A lower bound worked in full for H₃SiNH₂⁺ with Si–N at 3.1 Å, (3e, 3o)

The model geometry is Cs, with these bond lengths in Å: Si–N 1.85; N–H1 1.02; N–H2 1.02; Si–H3 1.47; Si–H4, Si–H5 1.48. Angles: H3–Si–N 105°, H4–Si–N 101°, H1–N–Si 125°, H2–N–Si 123°. Dihedrals: H4–Si–N–H1 122°, H3–Si–N–H1 0°, H2–N–Si–H3 180°. From there Si–N is set to 3.1 Å, the pieces moving rigidly. H is the Coulomb Hamiltonian of 3 electrons in the 3 natural orbitals of a ²A″ CASSCF/def2-SVP solution, with 11 inner orbitals (9 a′, 2 a″) kept full.

Orbitals (Cs labels; main atomic weights; outer means beyond the valence shells):
1 (a′): on N; N 2p 65%, N 2s 26%
2 (a″): N 2p
3 (a′): partly outer

With E_pq = Σ_σ a†_pσ a_qσ, and leaving out the constant energy of the nuclei and inner orbitals, H = Σ h_pq E_pq + ½ Σ (pq|rs)(E_pq E_rs − δ_qr E_ps). The integrals below, rounded to whole millihartrees (mEh), define this finite model, whose lower bounds say nothing about the continuum. Those not related to them by permutation symmetry are zero.
h₁₁ = −1935, h₂₂ = −1814, h₃₃ = −1063, h₁₃ = 362
(11|11) = 660, (22|22) = 687, (33|33) = 495, (11|22) = 577, (11|33) = 542, (22|33) = 469
(12|12) = 56, (13|13) = 148, (23|23) = 19
(11|13) = −189, (12|23) = −20, (13|22) = −175, (13|33) = −131

Enclose its lowest doublet energy E by a trial state and a certificate short enough to check.

Energy bounds are rounded outwards (lower ones down, upper ones up), and floors on eigenvalues and the certificate's constant are rounded down. Gaps come from the printed energies.

The determinant Φ with occupations |210⟩ has E₀ = 2h₁₁ + h₂₂ + (11|11) + 2(11|22) − (12|12) = −3926. These orthogonal functions have its spin:
E₃₁²Φ/2, with coupling to Φ (13|13) = 148, lies −2h₁₁ + 2h₃₃ − (11|11) + (33|33) − 2(11|22) + 2(22|33) + (12|12) − (23|23) = 1400 above it
E₂₁E₃₂Φ, with squared norm 2 and coupling to Φ −h₁₃ − (11|13) + 2(12|23) − (13|22) = −38
On Φ and these, H − E₀ has the lower triangle [0; 148, 1400; −38, −36, 1349]. The coefficients 1, −0.1, 0.02 give E ≤ −3926 − 16.4364/1.0108 ≤ −3942.26. Full CI, which is numerically exact, gives E ≤ −3942.665, so the correlation energy E₀ − E is 16.665 mEh.

On 3 electrons, H is a sum over pairs of K = (h + h′)/2 + v, where h and h′ act on the pair's two electrons and v is their repulsion. A doublet has on average 1.5 singlet and 1.5 triplet pairs. Each costs at least K's lowest eigenvalue for its spin (the D condition). The normalized pair 11 has 2×(−1935)/2 + 660 = −1275.0, and 12 has (−1935 − 1814)/2 + 577 ± 56. Here are K's blocks, as rounded lower triangles, each with a floor on its eigenvalues that was proved by exact elimination.
Singlet 11, 13, 22, 33: [−1275.0; −11.3, −809.0; 56.0, −28.3, −1127.0; 148.0, 70.7, 19.0, −568.0] ≥ −1319.1
Singlet 12, 23: [−1241.5; −14.0, −950.5] ≥ −1242.2
Triplet 12, 23: [−1353.5; −26.0, −988.5] ≥ −1355.4
Triplet 13: −1105.0
So E ≥ −1.5×1319.1 − 1.5×1355.4 ≥ −4011.8, a gap of 415% of the correlation energy.

Holes give the Q condition. The full shell has the Fock elements F₁₁ = −1935 + 660 + 2×577 − 56 + 2×542 − 148 = 759, F₂₂ = −1814 + 687 + 2×577 − 56 + 2×469 − 19 = 890, F₃₃ = −1063 + 495 + 2×542 − 148 + 2×469 − 19 = 1287 and F₁₃ = −288, and the energy tr(h + F) = −1876. Its 3 holes have −F for h and the same repulsion, and form 1.5 singlet and 1.5 triplet pairs.
Singlet 11, 13, 22, 33: [−99.0; −63.6, −333.0; 56.0, −28.3, −203.0; 148.0, 18.4, 19.0, −792.0] ≥ −824.4
Singlet 12, 23: [−191.5; −51.0, −600.5] ≥ −606.8
Triplet 12, 23: [−303.5; 11.0, −638.5] ≥ −638.9
Triplet 13: −629.0
So E ≥ −1876 − 1.5×824.4 − 1.5×638.9 ≥ −4071.0, a gap of 770%.

Subtracting squares first does better. Let γ_pq = ⟨E_pq⟩ and Γ_pq,rs = Σ_στ ⟨a†_pσ a†_qτ a_sτ a_rσ⟩ = Γ_qp,sr = Γ_rs,pq in a real state, so that ⟨H⟩ = Σ h_pq γ_pq + ½ Σ (pr|qs) Γ_pq,rs. ‖B‖² is ⟨B†B⟩ summed over any spin components, P†_pq = a†_p↑a†_q↓ + a†_q↑a†_p↓ (one term if p = q), and σ_pq = a†_p σ a_q with Pauli's matrices.
s₁ = ‖P†₁₂ − 0.07P†₂₃‖² = 2.0098 − γ₁₁ − 1.0049γ₂₂ − 0.0049γ₃₃ + 0.14γ₁₃ + Γ₁₂,₁₂ + Γ₁₂,₂₁ + 0.0049Γ₂₃,₂₃ + 0.0049Γ₂₃,₃₂ − 0.14Γ₁₂,₂₃ − 0.14Γ₁₂,₃₂
s₂ = ‖P†₂₂ + 0.4P†₁₁ + 0.04P†₃₃‖² = 1.1616 − 0.16γ₁₁ − γ₂₂ − 0.0016γ₃₃ + 0.08Γ₁₁,₁₁ + 0.5Γ₂₂,₂₂ + 0.0008Γ₃₃,₃₃ + 0.4Γ₁₁,₂₂ + 0.016Γ₁₁,₃₃ + 0.04Γ₂₂,₃₃
s₃ = ‖σ₁₃ − 0.11σ₃₁ + 0.04σ₂₂‖² = 0.0363γ₁₁ + 0.0048γ₂₂ + 3γ₃₃ − 2.0242Γ₁₃,₁₃ − 1.0121Γ₁₃,₃₁ − 0.0048Γ₂₂,₂₂ + 0.66Γ₁₁,₃₃ − 0.1424Γ₁₂,₂₃ − 0.0712Γ₁₂,₃₂
s₄ = ‖P†₁₃ − 0.31P†₁₁ − 0.03P†₃₃‖² = 2.097 − 1.0961γ₁₁ − 1.0009γ₃₃ + 0.68γ₁₃ + 0.04805Γ₁₁,₁₁ + Γ₁₃,₁₃ + Γ₁₃,₃₁ + 0.00045Γ₃₃,₃₃ − 0.62Γ₁₁,₁₃ + 0.0093Γ₁₁,₃₃ − 0.06Γ₁₃,₃₃

In ⟨H⟩ − 37.6s₁ − 139.2s₂ − 215s₃ − 93.3s₄, these coefficients change:
constant: −2.0098×37.6 − 1.1616×139.2 − 2.097×93.3 ≥ −432.92
γ₁₁: −1935 + 37.6 + 0.16×139.2 − 0.0363×215 + 1.0961×93.3 ≈ −1780.67
γ₂₂: −1814 + 1.0049×37.6 + 139.2 − 0.0048×215 ≈ −1638.05
γ₃₃: −1063 + 0.0049×37.6 + 0.0016×139.2 − 3×215 + 1.0009×93.3 ≈ −1614.21
γ₁₃: 724 − 0.14×37.6 − 0.68×93.3 ≈ 655.29
Γ₁₁,₁₁: 330 − 0.08×139.2 − 0.04805×93.3 ≈ 314.38
Γ₁₂,₁₂: 577 − 37.6 = 539.4
Γ₁₂,₂₁: 56 − 37.6 = 18.4
Γ₁₃,₁₃: 542 + 2.0242×215 − 93.3 ≈ 883.9
Γ₁₃,₃₁: 148 + 1.0121×215 − 93.3 ≈ 272.3
Γ₂₂,₂₂: 343.5 − 0.5×139.2 + 0.0048×215 ≈ 274.93
Γ₂₃,₂₃: 469 − 0.0049×37.6 ≈ 468.82
Γ₂₃,₃₂: 19 − 0.0049×37.6 ≈ 18.82
Γ₃₃,₃₃: 247.5 − 0.0008×139.2 − 0.00045×93.3 ≈ 247.35
Γ₁₁,₁₃: −378 + 0.62×93.3 ≈ −320.15
Γ₁₁,₂₂: 56 − 0.4×139.2 = 0.32
Γ₁₁,₃₃: 148 − 0.016×139.2 − 0.66×215 − 0.0093×93.3 ≈ 3.01
Γ₁₂,₂₃: −40 + 0.14×37.6 + 0.1424×215 = −4.12
Γ₁₂,₃₂: −350 + 0.14×37.6 + 0.0712×215 ≈ −329.43
Γ₁₃,₃₃: −262 + 0.06×93.3 ≈ −256.4
Γ₂₂,₃₃: 19 − 0.04×139.2 ≈ 13.43
Sharing each, unrounded, among its equal moments gives new integrals, and a new K.
Singlet 11, 13, 22, 33: [−1151.90; 5.30, −541.23; 0.32, −28.28, −1088.18; 3.01, 50.38, 13.43, −1119.52] ≥ −1152.20
Singlet 12, 23: [−1151.56; −2.95, −1138.50] ≥ −1152.20
Triplet 12, 23: [−1188.36; −1.17, −1176.13] ≥ −1188.48
Triplet 13: at least −1085.84
So E ≥ −432.92 − 1.5×1152.20 − 1.5×1188.48 = −3943.94, a gap of 7.7%, and with the short trial state −3943.94 ≤ E ≤ −3942.26.

What each square buys, with the weights optimized afresh each time:
square | E ≥ with those up to it | E ≥ with all but it
s₁ | −3974.5 | −3969.8
s₂ | −3962.8 | −3967.0
s₃ | −3954.7 | −3958.1
s₄ | −3944.0 | −3954.7

A semidefinite program over all squares of aa, a†a† and a†a (DQG) certifies −3943.319 (a gap of 3.9%, in 0.02 s). Adding T1 and T2′, the sums of two squares of cubic operators whose three-electron terms cancel, gives −3942.666 (exact but for rounding).